Is there a gap in a chain of 4 species with biased exchange?

Each site of an infinite chain has the states |0⟩, |1⟩, |2⟩, |3⟩, and H = Σhᵢ, where hᵢ acts on 2 consecutive sites as P₁ + P₂ + 2P₃ + 2P₄ + 2P₅ + P₆, with orthogonal projectors on
P₁: 2|01⟩ − 3|10⟩
P₂: 2|02⟩ − 3|20⟩
P₃: |03⟩ − 4|30⟩
P₄: |12⟩ − 2|21⟩
P₅: |13⟩ − 4|31⟩
P₆: |23⟩ − 2|32⟩
Bound Δ, the infimum of the positive spectrum over all finite defects and domain walls between zero-energy states.

All bounds are rounded outwards (lower ones down, upper ones up). The factor after “at least” comes from the printed bounds, and is rounded down.

The moves conserve the counts N(1), N(2) and N(3). Up to period 3, the repeating patterns on which no term acts are 0, 1, 2 and 3.

Upper bounds. H maps a finite defect in such patterns only to other shapes and positions of it, and any positive level among these is at least Δ (z is the Bloch phase per step, tried at ±1). A search of hundreds of defects for low levels gave these examples:
- …000 3 000… only hops, in steps of 1. On it 17H = 34 − 8z − 8z⁻¹. At z = 1 this is 18/17.
- …111 2 111… only hops, in steps of 1. On it 5H = 10 − 4z − 4z⁻¹. At z = 1 this is 2/5.
- …000 1 000… only hops, in steps of 1. On it 13H = 13 − 6z − 6z⁻¹. At z = 1 this is 1/13.

On 3 sites, h₁+h₂ splits the strings on which it acts into connected classes. Those with the lowest nonzero levels are:
001 010 100 (and 3 more with this spectrum): [[4,−6,0], [−6,13,−6], [0,−6,9]]/13, eigenvalues 0, 7/13, 19/13
012 021 102 120 201 210: [[46,−52,−30,0,0,0], [−52,124,0,0,−30,0], [−30,0,65,−30,0,0], [0,0,−30,71,0,−52], [0,−30,0,0,65,−30], [0,0,0,−52,−30,149]]/65, characteristic polynomial x(13x − 7)(13x − 19)(169x³ − 1014x² + 1823x − 870), eigenvalues 0, 7/13, 0.753, 19/13, 2.41, …
023 032 203 230 302 320: [[561,−442,−510,0,0,0], [−442,1014,0,0,−520,0], [−510,0,895,−520,0,0], [0,0,−520,2301,0,−442], [0,−520,0,0,2420,−510], [0,0,0,−442,−510,1649]]/1105, eigenvalues 0, 0.714, 1.01, 1.38, 2.28, …
123 132 213 231 312 321: [[51,−34,−68,0,0,0], [−34,78,0,0,−40,0], [−68,0,146,−40,0,0], [0,0,−40,177,0,−34], [0,−40,0,0,194,−68], [0,0,0,−34,−68,204]]/85, eigenvalues 0, 0.854, 1.42, 1.94, 2.51, …
223 232 322 (and 1 more with this spectrum): [[1,−2,0], [−2,5,−2], [0,−2,4]]/5, eigenvalues 0, 3/5, 7/5

Lower bounds. Let εₘ be the least nonzero level of m consecutive terms with open ends. Terms more than 1 apart commute, so their products are ≥ 0, and ‖h‖ ≤ 2. Squaring the block and adding its translates, as Knabe did, then gives Δ ≥ (mεₘ − 2)/(m − 1), which no length below makes positive. A semidefinite program also finds a γ for which H² − γH splits into positive m-term pieces and positive distant products, so Δ ≥ γ.
m | largest matrix | εₘ ≥ | in the class of | unknowns in the program | γ | seconds
2 | 6 | 7/13 | 001 | 6 | 0.0769230 | 0.07
3 | 24 | 0.3472 | 0001 | – | not run | 0.03
4 | 60 | 0.2532 | 00001 | – | not run | 0.08
5 | 180 | 0.2005 | 000001 | – | not run | 0.4

A short certificate, checked exactly, is M = {h₁,h₂} + ΣᵢΣ_P aᵢ(P) g(P) Pᵢ ≥ 0, where h = Σg(P) P:
projector | g | a₁, a₂ | g − Σa
P₁, P₂ | 1 | 6/13, 6/13 | 1/13
P₃, P₄, P₅ | 2 | 1/2, 37/26 | 1/13
P₆ | 1 | 1/2, 11/26 | 1/13
The anticommutators have total weight 1 at distance 1, as in H², and farther terms commute and have products ≥ 0. So the translates of M add up to at most H² − (1/13)H, and Δ ≥ 1/13. On each class of connected states on which a term acts, M is
001 010 100 (and 3 more with this spectrum): [[24,−60,36], [−60,150,−90], [36,−90,54]]/169, eigenvalues 0 (×2), 228/169
003 030 300 (and 3 more with this spectrum): [[629,−2724,832], [−2724,11949,−4212], [832,−4212,3536]]/3757, eigenvalues 0, 0.487, 3.80
012 021 102 120 201 210: [[809,−1378,−456,180,312,0], [−1378,2876,312,0,−924,180], [−456,312,750,−606,0,312], [180,0,−606,907,312,−1274], [312,−924,0,312,750,−1074], [0,180,312,−1274,−1074,2818]]/845, eigenvalues 0 (×2), 0.0216, 228/169, 3.95, 5.23
013 031 103 130 301 310: eigenvalues 0, 0.316, 0.487, 2.73, 3.80, …
023 032 203 230 302 320: eigenvalues 0, 0.0821, 0.232, 1.05, 3.00, …
112 121 211 (and 1 more with this spectrum): [[185,−474,208], [−474,1221,−546], [208,−546,260]]/325, characteristic polynomial x(8125x² − 41650x + 1953), eigenvalues 0, 0.0473, 5.08
123 132 213 231 312 321: eigenvalues 0, 0.0718, 0.356, 1.50, 4.01, …
223 232 322 (and 1 more with this spectrum): [[55,−162,104], [−162,493,−338], [104,−338,260]]/650, characteristic polynomial x(32500x² − 40400x + 1407), eigenvalues 0, 0.0359, 1.21

The certificate meets the last defect's level, so Δ = 1/13 exactly. The level ε₅ exceeds Δ by a factor of at least 2.6.